Seven strictly correlated electrons in a three-dimensional harmonic dot

In continuous three-dimensional space, seven electrons have the angle-averaged density ρ of oscillator orbitals of unit length, with four internal states. By radial nodes and angular momentum, the occupations are 4 in (0, 0) and 3 in (0, 1). Pairs at distance d repel with w = 1/d. V is the least mean repulsion of any plan, a joint distribution of the 7 positions with density ρ.

Bounds on V are rounded outwards (lower ones down, upper ones up), and percentages come from the printed numbers unless stated otherwise. Each ⟨1/r⟩_k is rounded up.

A simple plan puts electron k in the k-th concentric shell of unit charge, in a random direction. By Newton's theorem it sees the inner ones as central charges, so V ≤ Σ(k − 1)⟨1/r⟩_k ≤ 1·1.18 + 2·0.941 + 3·0.798 + 4·0.688 + 5·0.591 + 6·0.471 ≤ 14.0.

Upper bounds. The mean number N(r) within r is 1, 2, … at r = 0.734, 0.967, 1.16, 1.35, 1.57, 1.85. Cut ρ into 1400 thin shells of equal weight, deal them into 200 equally likely configurations, optimize each one's angles and rotate it at random. Placing electrons at N(r) = t, 1 + t, 2 + t, … for 0 < t < 1 gives V ≤ 11.3095, the zigzag t, 2 − t, 2 + t, 4 − t, 4 + t, … gives 11.2618, and annealing the deal gives 11.2524 (3 s).

Lower bounds. Suppose w ≥ g = u(r) + u(r′) + Σ_{l≤L} K_l(r, r′) P_l(cos θ) at all radii and mutual angles θ, where each kernel K_l is positive semidefinite. Summed over all pairs and self-pairs, its term is a sum of squared multipole moments, which average at least those of ρ (zero for l > 0). So V ≥ 6∫ρu + ½∬ρρK₀ − ½Σ∫ρK_l(r, r). A semidefinite program finds g in 18 radial splines, and interval arithmetic checks it everywhere, lowering it slightly where needed. Gaps to the best plan are relative to its repulsion:
L | unknowns | V ≥ | gap | time | g at r = r′ = 1.3
0 | 171 | 8.7449 | 22% | 5 s | 0.385
1 | 342 | 10.9960 | 2.3% | 7 s | 0.539 + 0.213 cos θ
2 | 513 | 11.2410 | 0.10% | 6 s | 0.583 + 0.276 cos θ + 0.078 P₂
3 | 684 | 11.2441 | 0.074% | 10 s | 0.591 + 0.290 cos θ + 0.094 P₂ + 0.010 P₃
4 | 855 | no gain | 0.074% | 11 s | 0.591 + 0.291 cos θ + 0.094 P₂ + 0.010 P₃
Terms of g under 0.0005 in size are left out.

So 11.2441 ≤ V ≤ 11.2524. What follows is uncertified. In the best plan, multipole fluctuations account for 33% of the unrounded gap (l = 1), 4% (l = 2) and 11% (l = 3). The rest is any other l, w − g on the plan's pairs, and discretization.

The bound's derivative approximates the Kantorovich potential v = δV/δρ; a trap −v would balance the repulsion. The last three columns are averages over the best plan, for an electron at r and for the count within r:
r | N(r) | ρ | v − v(2.3) | r² × outward force | distance to nearest neighbour | count's variance
0.41 | 0.20 | 0.66 | 2.34 | 0.15 | 1.3 | 0.16
0.61 | 0.61 | 0.59 | 2.13 | 0.44 | 1.4 | 0.24
0.8 | 1.25 | 0.50 | 1.87 | 0.95 | 1.3 | 0.19
0.94 | 1.87 | 0.43 | 1.67 | 1.34 | 1.3 | 0.45
1.1 | 2.67 | 0.34 | 1.43 | 1.81 | 1.4 | 0.42
1.2 | 3.20 | 0.29 | 1.28 | 2.10 | 1.4 | 0.36
1.3 | 3.73 | 0.24 | 1.14 | 2.39 | 1.5 | 0.23
1.4 | 4.24 | 0.20 | 0.996 | 2.68 | 1.5 | 0.18
1.6 | 5.14 | 0.13 | 0.733 | 3.21 | 1.5 | 0.24
1.8 | 5.85 | 0.074 | 0.494 | 3.68 | 1.6 | 0.39
2 | 6.35 | 0.039 | 0.279 | 4.08 | 1.7 | 0.26
2.3 | 6.76 | 0.013 | 0 | 4.55 | 1.9 | 0.18

How closely the rounded series for g follow w at r = r′ = 1.3:
θ | w | L = 1 | L = 2 | L = 4
15° | 2.947 | 0.745 | 0.920 | 0.965
30° | 1.486 | 0.723 | 0.871 | 0.905
45° | 1.005 | 0.690 | 0.798 | 0.819
60° | 0.769 | 0.646 | 0.711 | 0.720
75° | 0.632 | 0.594 | 0.623 | 0.625
90° | 0.544 | 0.539 | 0.544 | 0.544
105° | 0.485 | 0.484 | 0.480 | 0.482
120° | 0.444 | 0.433 | 0.435 | 0.438
150° | 0.398 | 0.355 | 0.393 | 0.394
180° | 0.385 | 0.326 | 0.385 | 0.384

Each program's dual is a relaxed pair distribution. In any plan 7 + 2⟨Σ_{i<j} P_l(cos θ)⟩ is a mean square, but these distributions need to keep it nonnegative only for l ≤ L:
l | L = 1 | L = 2 | L = 4 | plan
1 | 0.2 | 0.2 | 0.3 | 0.4
2 | −10 | 0.5 | 0.6 | 0.4
3 | 15 | −2.9 | 0.5 | 0.9
4 | 17 | 24 | 22 | 19
5 | −1.0 | −0.1 | 0.6 | 3
6 | 2.7 | 9 | 11 | 6

Some of the plan's configurations, as radii and angles from the outermost, with their repulsion before rounding:
1.8 at 0°, 1.7 at 100°, 1.4 at 93°, 1.3 at 91°, 1.1 at 85°, 1.1 at 175°, 0.33 at 41°: repulsion 11.4
2.0 at 0°, 1.7 at 109°, 1.4 at 94°, 1.3 at 91°, 1.1 at 80°, 0.92 at 172°, 0.48 at 44°: repulsion 11.3
2.0 at 0°, 1.9 at 116°, 1.4 at 95°, 1.3 at 89°, 0.94 at 75°, 0.89 at 169°, 0.57 at 55°: repulsion 11.3
2.5 at 0°, 1.7 at 118°, 1.3 at 94°, 1.3 at 92°, 1.0 at 72°, 0.77 at 167°, 0.64 at 43°: repulsion 11.1
2.1 at 0°, 1.9 at 122°, 1.6 at 102°, 1.1 at 83°, 0.88 at 69°, 0.82 at 165°, 0.71 at 62°: repulsion 11.2